A one-dimensional mixture of three Bose gases with contact repulsion

Spinless particles fill an infinite line, with ħ = 1, total density 1 and pair potentials λc δ(x − x′). We bound the ground-state energy per particle, E, at λ = 0.02, 0.2, 1 and 2.

Species | Density | Mass | c with A | c with B | c with C
A (boson) | 0.5 | 1 | 8 | 3 | 1
B (boson) | 0.3 | 1 | 3 | 4 | 5
C (boson) | 0.2 | 1 | 1 | 5 | 3

Bounds on E and e(γ) are rounded outwards (lower ones down, upper ones up). Gaps come from the printed numbers.

A Lieb–Liniger gas of density n, inverse mass μ and coupling g has the energy density μn³e(γ)/2, with γ = g/(μn). Here e rises from γ at weak coupling to π²/3, and is enclosed from its integral equation, at the unrounded γ. The lowest state of any symmetry is bosonic, so this is a lower bound for any set of species that share μ and g. Split H into such pieces, where the μ's of those that hold a species add to at most its 1/mass, and the g's of those that hold a pair to at most its λc. The pieces' energies add to a lower bound.

λ | Piece | n | μ | g | γ | e(γ) ≥ | Energy
0.02 | ABC | 1 | 0.2 | 0.02 | 0.100 | 0.08722 | 0.00872
0.02 | AB | 0.8 | 0.31 | 0.04 | 0.161 | 0.1354 | 0.01075
0.02 | BC | 0.5 | 0.486 | 0.02 | 0.0823 | 0.07272 | 0.00221
0.02 | A | 0.5 | 0.49 | 0.1 | 0.408 | 0.3081 | 0.00944
0.02 | C | 0.2 | 0.314 | 0.02 | 0.318 | 0.2487 | 0.00031
So E ≥ 0.0314. Unused coupling: BC 0.06.
0.2 | ABC | 1 | 0.22 | 0.2 | 0.909 | 0.5938 | 0.0653
0.2 | AB | 0.8 | 0.35 | 0.4 | 1.43 | 0.8327 | 0.0746
0.2 | BC | 0.5 | 0.428 | 0.2 | 0.935 | 0.6066 | 0.0162
0.2 | A | 0.5 | 0.43 | 1 | 4.65 | 1.709 | 0.0459
0.2 | C | 0.2 | 0.352 | 0.2 | 2.84 | 1.309 | 0.0018
So E ≥ 0.203. Unused coupling: BC 0.6.
1 | ABC | 1 | 0.35 | 1 | 2.86 | 1.313 | 0.2298
1 | AB | 0.8 | 0.44 | 2 | 5.68 | 1.874 | 0.2111
1 | BC | 0.5 | 0.209 | 1 | 9.57 | 2.279 | 0.0298
1 | A | 0.5 | 0.21 | 5 | 47.6 | 3.030 | 0.0398
1 | C | 0.2 | 0.441 | 1 | 11.3 | 2.397 | 0.0042
So E ≥ 0.514. Unused coupling: BC 3.
2 | ABC | 1 | 0.46 | 2 | 4.35 | 1.653 | 0.3802
2 | AB | 0.8 | 0.536 | 4 | 9.33 | 2.260 | 0.3101
2 | A | 0.5 | 0.004 | 10 | 5000 | 3.287 | 0.0008
2 | B | 0.3 | 0.004 | 2 | 1670 | 3.281 | 0.0002
2 | C | 0.2 | 0.54 | 4 | 37.0 | 2.962 | 0.0064
So E ≥ 0.697. Unused coupling: BC 8.

From above, a group of species shares one Lieb–Liniger wavefunction, with μ averaged over its particles and g over its pairs. Groups that overlap are independent, and add the mean field λc n n′ for each two of their species. Separate domains divide the line; n is then the density inside one, and its energy is weighted by its share.

λ | Group | Domain (share) | n | μ | g | γ | e(γ) ≤ | Energy
0.02 | A | 1 (1) | 0.5 | 1 | 0.16 | 0.320 | 0.2498 | 0.01561
0.02 | BC | 1 (1) | 0.5 | 1 | 0.0864 | 0.173 | 0.1443 | 0.00902
Mean field adds 0.01100, so E ≤ 0.0357.
0.2 | A | 1 (1) | 0.5 | 1 | 1.6 | 3.20 | 1.404 | 0.0878
0.2 | BC | 1 (1) | 0.5 | 1 | 0.864 | 1.73 | 0.9518 | 0.0595
Mean field adds 0.1100, so E ≤ 0.258.
1 | A | 1 (0.69) | 50/69 | 1 | 8 | 11.0 | 2.380 | 0.3124
1 | C | 1 (0.69) | 20/69 | 1 | 3 | 10.4 | 2.335 | 0.0196
1 | B | 2 (0.31) | 30/31 | 1 | 4 | 4.13 | 1.612 | 0.2265
Mean field adds 0.1449, so E ≤ 0.704.
2 | A | 1 (0.68) | 25/34 | 1 | 16 | 21.8 | 2.764 | 0.3736
2 | C | 1 (0.68) | 5/17 | 1 | 6 | 20.4 | 2.734 | 0.0237
2 | B | 2 (0.32) | 15/16 | 1 | 8 | 8.53 | 2.196 | 0.2895
Mean field adds 0.2941, so E ≤ 0.981.

Method | λ = 0.02 | λ = 0.2 | λ = 1 | λ = 2
E ≥, pieces of one species (0.02 s per λ) | 0.0194 | 0.110 | 0.207 | 0.232
E ≥, pieces of up to two species (0.05 s) | 0.0302 | 0.192 | 0.459 | 0.592
E ≥, pieces of up to three species (0.07 s) | 0.0314 | 0.203 | 0.514 | 0.697
E ≤, all independent | 0.0365 | 0.281 | 1.058 | 1.933
E ≤, one group | 0.0369 | 0.279 | 0.811 | 1.090
E ≤, all apart | 0.0478 | 0.337 | 0.892 | 1.155
E ≤, best grouping | 0.0357 | 0.258 | 0.704 | 0.981
best gap/upper bound | 12% | 21% | 27% | 29%